Two electrons in a double well, in one dimension

Two electrons (ħ = m = 1) move in the continuum on the whole line, in the potential v(x) = −4.5/cosh²(x + 1) − 4.5/cosh²(x − 1). They have the softened Coulomb repulsion w(r) = 0.5/√(r² + 0.25). E is the lowest singlet, and E′ the lowest triplet.

Bounds, including those on v and orbital energies, are rounded outwards (lower ones down, upper ones up). Gaps come from the printed numbers.

Cutting the line at ±5 with Neumann conditions can only lower E, and v ≥ −0.007 outside. With one or two electrons out there, their repulsion dropped and the rest bounded as below, the energy is at least −4.052 − 0.007 = −4.059 or −2 × 0.007 = −0.014. So a lower bound for |x| < 5 holds on the whole line, up to −4.059.

Inside the cuts, orbitals 1 to 3 have energies of at least −4.052, −3.396, −1.909. Dropping w gives E ≥ −2 × 4.052 = −8.104.

A preliminary trial state gives E ≤ −7.57. Bazley's inequality w ≥ P[P(w + c)⁻¹P]⁻¹P − c holds for any projection P and shift c > 0. If P keeps the orbital products with energy under the cutoff −7.57 + c, all others stay at or above −7.57, and a finite matrix gives the bound. For the orbitals (1,1) alone, ⟨w⟩ ≈ 0.559 would become 1/0.8272 − 0.7 ≈ 0.509 at c = 0.7. The cutoff −6.87 keeps (1,1) and (1,2), where 1/(w + 0.7) ≈ [[0.827, 0], [0, 0.748]]. From unrounded entries and orbital energies, H becomes [[−7.595, 0], [0, −6.809]], which gives −7.595. The best trial state's main configurations in the first eight orbitals have these uncertified weights.
orbitals | energy | in that matrix's lowest state | in the best trial state
(1,1) | −2 × 4.052 = −8.104 | 1.0000 | 0.9757
(2,2) | −2 × 3.396 = −6.792 | left out | 0.0205
(1,3) | −4.052 − 1.909 = −5.961 | left out | 0.0033
(3,3) | −2 × 1.909 = −3.818 | left out | 0.0003
all others | – | under 0.0005 | 0.0002

Rayleigh–Ritz with walls at ±5 gives upper bounds, and gaps are relative to w's effect, 0.524.
c | cutoff | Neumann states | lower | upper | gap | time
0.7 | −6.87 | 2 | −7.595 | −7.543 | 9.9% | 50 ms
3 | −4.57 | 6 | −7.5810 | −7.5773 | 0.71% | 50 ms
5 | −2.57 | 16 | −7.58012 | −7.57912 | 0.19% | 50 ms
10 | 2.43 | 56 | −7.57981 | −7.57964 | 0.032% | 60 ms
30 | 22.43 | 227 | −7.5797603 | −7.5797558 | 0.00086% | 0.12 s
So −7.5797603 ≤ E ≤ −7.5797558. Removing one electron leaves one electron in [−4.05174, −4.05173], costing 3.5280158 to 3.5280303.

The same method encloses the other state.
state | bound without w (inside the cuts) | main orbitals and weight | lower | upper | minus E
lowest triplet | −7.448 | (1,2), over 99% | −7.1371937 | −7.1371913 | [0.4425621, 0.4425690]

Other repulsions give:
w | E | E′ − E
0.05/√(r² + 0.25) | [−8.04787, −8.04786] | [0.63254, 0.63256]
0.125/√(r² + 0.25) | [−7.96579, −7.96578] | [0.59749, 0.59751]
0.25/√(r² + 0.25) | [−7.83255, −7.83254] | [0.54202, 0.54204]
0.75/√(r² + 0.25) | [−7.34515, −7.34514] | [0.35842, 0.35844]